Energy bounds for the spin-3/2 Heisenberg chain with bronze-mean bonds

An infinite chain has spins Sₙ of length 3/2 (ħ = 1). A bond of type A adds Sₙ·Sₙ₊₁ to H, and one of type B adds −Sₙ·Sₙ₊₁. The letters are those of the infinite word that A → AAAB, B → A generates. Bound the ground-state energy per site, e.

Bounds are rounded outwards (lower ones down, upper ones up). Gaps come from the printed bounds.

The word begins AAABAAABAAABAAAABAAABAAA. The letter counts transform by [[3, 1], [1, 0]], with leading eigenvalue (3 + √13)/2, so A and B have frequencies (1 + √13)/6 and (5 − √13)/6. Counting longer words in the substituted ones gives theirs likewise. Share each term equally among the windows of three spins that hold it. H is the sum of the windows' operators, so e is at least the mean of their lowest levels.

bonds | frequency | operator | lowest level
AA | (−2 + √13)/3 | 0.5 S₁·S₂ + 0.5 S₂·S₃ | −3
AB | (5 − √13)/6 | 0.5 S₁·S₂ − 0.5 S₂·S₃ | −2.7156
BA | (5 − √13)/6 | −0.5 S₁·S₂ + 0.5 S₂·S₃ | −2.7156

So e ≥ −2.8679.

On four spins equal shares give −2.8552. Shares may depend on the word, if they still add up along the chain. These optimized and rounded ones do better:

bonds | frequency | operator | lowest level
AAA | (−3 + √13)/2 | 0.3 S₁·S₂ + 0.4 S₂·S₃ + 0.3 S₃·S₄ | −3.02125
AAB | (5 − √13)/6 | 0.3 S₁·S₂ + 0.7 S₂·S₃ − 0.5 S₃·S₄ | −4.03216
ABA | (5 − √13)/6 | 0 | 0
BAA | (5 − √13)/6 | −0.5 S₁·S₂ + 0.7 S₂·S₃ + 0.3 S₃·S₄ | −4.03216

So e ≥ −2.7890.

From above, cut the chain into blocks in symmetrized ground states, so that cut bonds average to zero. For example, open blocks have ground energies −3.750 for A, −2.250 for B, −9.181 for AAA, −8.037 for AAB and −8.821 for ABA. Optimized cuts give e ≤ −1.743 for blocks of up to 2 spins, −2.192 for 4, −2.354 for 6 and −2.437 for 8. With up to six, the main blocks are ABAAA (29% of the spins), AAABA (29%) and AAAA (21%). After 6 substitutions A and B become blocks of 1549 and 469 spins that tile the chain with the frequencies of A and B. On them, matrix-product states of bond dimension 16 have energies of at most −4159.01 and −1258.29, so the mean energy over the mean length gives e ≤ −2.684.

In the optimized lower bounds below, each window may pass to the next any operator on their common spins, which can beat the shares printed above. A gap is the distance to −2.684, as a fraction of |e| ≈ 2.684.

spins | words | equal shares | gap | optimized | gap | time
3 | 3 | −2.8679 | 6.9% | −2.8679 | 6.9% | 0.2 s
4 | 4 | −2.8552 | 6.4% | −2.785 | 3.8% | 0.7 s
5 | 5 | −2.793 | 4.1% | −2.740 | 2.1% | 2 s

Hence −2.740 ≤ e ≤ −2.684. The lower bound comes from the optimized windows of five spins in this table, by a separate certificate that is not printed.